Ground-state bootstrap of a Fermi–Pasta–Ulam–Tsingou chain with fixed ends

On the whole of ℝ⁴, with ħ = 1, H = ½(p_x² + p_y² + p_z² + p_w²) + V and
  V = −0.5[x² + (y − x)² + (z − y)² + (w − z)² + w²] + 0.25[x⁴ + (y − x)⁴ + (z − y)⁴ + (w − z)⁴ + w⁴] + 3y².
Bound the ground energy E₀ on both sides.

Bounds, including derived ones, are rounded outwards (lower ones down, upper ones up). Widths and growth factors come from the printed numbers.

Expanded, V = 0.5x⁴ − x³y + 1.5x²y² − xy³ + 0.5y⁴ − y³z + 1.5y²z² − yz³ + 0.5z⁴ − z³w + 1.5z²w² − zw³ + 0.5w⁴ − x² + xy + 2y² + yz − z² + zw − w². The ground state is invariant under (x, y, z, w) → (−x, −y, −z, −w). The partial derivatives of V are
  V_x = 2x³ − 3x²y + 3xy² − y³ − 2x + y
  V_y = −x³ + 3x²y − 3xy² + 2y³ − 3y²z + 3yz² − z³ + x + 4y + z
  V_z = −y³ + 3y²z − 3yz² + 2z³ − 3z²w + 3zw² − w³ + y − 2z + w
  V_w = −z³ + 3z²w − 3zw² + 2w³ + z − 2w
Stationarity, ⟨[H, O]⟩ = 0, gives
  O = xp_x: ⟨p_x²⟩ = 2⟨x⁴⟩ − 3⟨x³y⟩ + 3⟨x²y²⟩ − ⟨xy³⟩ − 2⟨x²⟩ + ⟨xy⟩
  O = yp_y: ⟨p_y²⟩ = −⟨x³y⟩ + 3⟨x²y²⟩ − 3⟨xy³⟩ + 2⟨y⁴⟩ − 3⟨y³z⟩ + 3⟨y²z²⟩ − ⟨yz³⟩ + ⟨xy⟩ + 4⟨y²⟩ + ⟨yz⟩
  O = zp_z: ⟨p_z²⟩ = −⟨y³z⟩ + 3⟨y²z²⟩ − 3⟨yz³⟩ + 2⟨z⁴⟩ − 3⟨z³w⟩ + 3⟨z²w²⟩ − ⟨zw³⟩ + ⟨yz⟩ − 2⟨z²⟩ + ⟨zw⟩
  O = wp_w: ⟨p_w²⟩ = −⟨z³w⟩ + 3⟨z²w²⟩ − 3⟨zw³⟩ + 2⟨w⁴⟩ + ⟨zw⟩ − 2⟨w²⟩
  O = xp_y − yp_x: −⟨x⁴⟩ + ⟨x³y⟩ − ⟨xy³⟩ − 3⟨xy²z⟩ + 3⟨xyz²⟩ − ⟨xz³⟩ + ⟨y⁴⟩ + ⟨x²⟩ + 6⟨xy⟩ + ⟨xz⟩ − ⟨y²⟩ = 0
  O = xp_z − zp_x: −2⟨x³z⟩ + 3⟨x²yz⟩ − ⟨xy³⟩ − 3⟨xyz²⟩ + 2⟨xz³⟩ − 3⟨xz²w⟩ + 3⟨xzw²⟩ − ⟨xw³⟩ + ⟨y³z⟩ + ⟨xy⟩ + ⟨xw⟩ − ⟨yz⟩ = 0
So E₀ = ⟨ε⟩, with ε = 1.5x⁴ − 3x³y + 4.5x²y² − 3xy³ + 1.5y⁴ − 3y³z + 4.5y²z² − 3yz³ + 1.5z⁴ − 3z³w + 4.5z²w² − 3zw³ + 1.5w⁴ − 2x² + 2xy + 4y² + 2yz − 2z² + 2zw − 2w².

Every state has ⟨O†O⟩ ≥ 0, and the ground state also has ⟨O†[H, O]⟩ ≥ 0, as O cannot lower its energy. For O = ∂_x + W, with a polynomial W, these are ⟨P⟩ ≥ 0 and ⟨N⟩ ≥ 0, where
  P = xV_x + W² − W_x, N = ½V_xx − 2WV_x + 0.5|∇W|², and likewise in the other variables.

From below:
  O = ∂_x + 0.5x − 0.1y: P₁ = 2x⁴ − 3x³y + 3x²y² − xy³ − 1.75x² + 0.9xy + 0.01y² − 0.5
  O = ∂_y − 0.1x + 2.4y − 0.1z: P₂ = −x³y + 3x²y² − 3xy³ + 2y⁴ − 3y³z + 3y²z² − yz³ + 0.01x² + 0.52xy + 0.02xz + 9.76y² + 0.52yz + 0.01z² − 2.4
  O = ∂_z − 0.1y + 0.7z − 0.2w: P₃ = −y³z + 3y²z² − 3yz³ + 2z⁴ − 3z³w + 3z²w² − zw³ + 0.01y² + 0.86yz + 0.04yw − 1.51z² + 0.72zw + 0.04w² − 0.7
  O = ∂_w − 0.2z + 0.6w: P₄ = −z³w + 3z²w² − 3zw³ + 2w⁴ + 0.04z² + 0.76zw − 1.64w² − 0.6
  ε − 0.5P₁ − 0.5P₂ − 0.5P₃ − 0.5P₄ = 0.5x⁴ − x³y + 1.5x²y² − xy³ + 0.5y⁴ − y³z + 1.5y²z² − yz³ + 0.5z⁴ − z³w + 1.5z²w² − zw³ + 0.5w⁴ − 1.13x² + 1.29xy − 0.01xz − 0.89y² + 1.31yz − 0.02yw − 1.27z² + 1.26zw − 1.2w² + 2.1
This is 0.47 plus a sum of squares, whose exact Gram matrix has size 10.
Hence E₀ ≥ 0.47.

From above:
  O = ∂_x + 2.5x: N₅ = −10x⁴ + 15x³y − 15x²y² + 5xy³ + 13x² − 8xy + 1.5y² + 2.125
  O = ∂_y + 3.5y + 0.1z: N₆ = 7x³y + 0.2x³z − 21x²y² − 0.6x²yz + 21xy³ + 0.6xy²z − 14y⁴ + 20.6y³z − 20.4y²z² + 6.4yz³ + 0.2z⁴ + 1.5x² − 10xy − 0.2xz − 25y² − 10.8yz + 1.3z² + 8.13
  O = ∂_z + 0.1y + 2.6z − 0.1w: N₇ = 0.2y⁴ + 4.6y³z − 0.2y³w − 15y²z² + 0.6y²zw + 15.2yz³ − 0.6yzw² + 0.2yw³ − 10.4z⁴ + 16z³w − 16.2z²w² + 5.8zw³ − 0.2w⁴ + 1.3y² − 7.8yz + 13.4z² − 8.6zw + 1.7w² + 2.39
  O = ∂_w − 0.1z + 2.4w: N₈ = −0.2z⁴ + 5.4z³w − 15z²w² + 14.8zw³ − 9.6w⁴ + 1.7z² − 8.2zw + 12.6w² + 1.885
  −ε − 0.16N₅ − 0.14N₆ − 0.17N₇ − 0.17N₈ = 0.1x⁴ − 0.38x³y − 0.028x³z + 0.84x²y² + 0.084x²yz − 0.74xy³ − 0.084xy²z + 0.426y⁴ − 0.666y³z + 0.034y³w + 0.906y²z² − 0.102y²zw − 0.48yz³ + 0.102yzw² − 0.034yw³ + 0.274z⁴ − 0.638z³w + 0.804z²w² − 0.502zw³ + 0.166w⁴ − 0.29x² + 0.68xy + 0.028xz − 0.961y² + 0.838yz − 0.749z² + 0.856zw − 0.431w² − 2.20495
This is −3.15 plus a sum of squares, whose exact Gram matrix has size 10.
Hence E₀ ≤ 3.15.

Give weight 1 to x, y, z and w and weight 2 to each momentum. Both conditions, for all O up to a total weight, and stationarity, for products of two such O, form a semidefinite program in the moments. Its least and greatest ⟨H⟩ bound E₀, and its duals are checked exactly. The width between the bounds is relative to the zero-point energy, E₀ − min V ≈ 2.79.

constraints | free moments | lower | upper | width | seconds
⟨V⟩ with position moments only | 45 | −1.0705 | none | — | 0.03
weight 2, without ⟨O†[H, O]⟩ ≥ 0 | 39 | 0.56 | none | — | 0.04
weight 2 (19 operators) | 39 | 0.56 | 2.68 | 0.76 | 0.07
weight 3 (55 operators) | 143 | 1.754 | 2.04 | 0.10 | 2

Trial states give E₀ ≤ 1.94 (Hartree product) and E₀ ≤ 1.779 (20 oscillator states a variable).

With constraints left out at weight 3, each bound's distance from the opposite end of the best interval, [1.754, 1.779], grows by the factor in brackets:

restriction | lower | upper
⟨O†O⟩ only without momenta | −0.27 (×82) | 2.50 (×2.6)
⟨O†[H, O]⟩ ≥ 0 only to weight 2, stationarity kept | 0.56 (×49) | 2.68 (×3.2)
no O of weight 3 acts on x | 1.29 (×20) | 2.23 (×1.7)
no O of weight 3 acts on y | 1.54 (×9.6) | 2.21 (×1.6)
no O of weight 3 acts on z | 1.34 (×18) | 2.40 (×2.3)

The same constraints bound other means. The further columns are uncertified.

mean of | certified at weight 3 | a loose optimum at weight 2, without ⟨O†[H, O]⟩ ≥ 0 | Hartree product state
x² | [0.47, 0.65] | 1.04 | 0.51
y² | [0.183, 0.194] | 0.21 | 0.18
z² | [0.44, 0.62] | 0.85 | 0.37
w² | [0.48, 0.68] | 0.91 | 0.44
xy | [0.024, 0.054] | 0.029 | 0 within 10⁻⁴
zw | [0.11, 0.28] | 0.30 | 0 within 10⁻⁴
yw | [0.004, 0.029] | 0.021 | 0 within 10⁻⁴
x⁴ | [0.66, 0.93] | 1.08 | 0.64
p_x² | [0.51, 0.69] | 0.24 | 0.54

The covariance of x and y is in [0.024, 0.054], so they are correlated. O = 0.21x + 0.09y + 0.87z + w − 0.02x³ has zero mean, ⟨O[H, O]⟩ ≤ 0.8999 and ⟨O²⟩ ≥ 1.1252, so E₁ − E₀ ≤ 0.800 (diagonalization gives 0.675). The harmonic approximation min V + ½Σω, with min V ≈ −1.011 and ω ≈ 0.31, 1.76, 2.47, 3.03, gives 2.774, which is provably too high.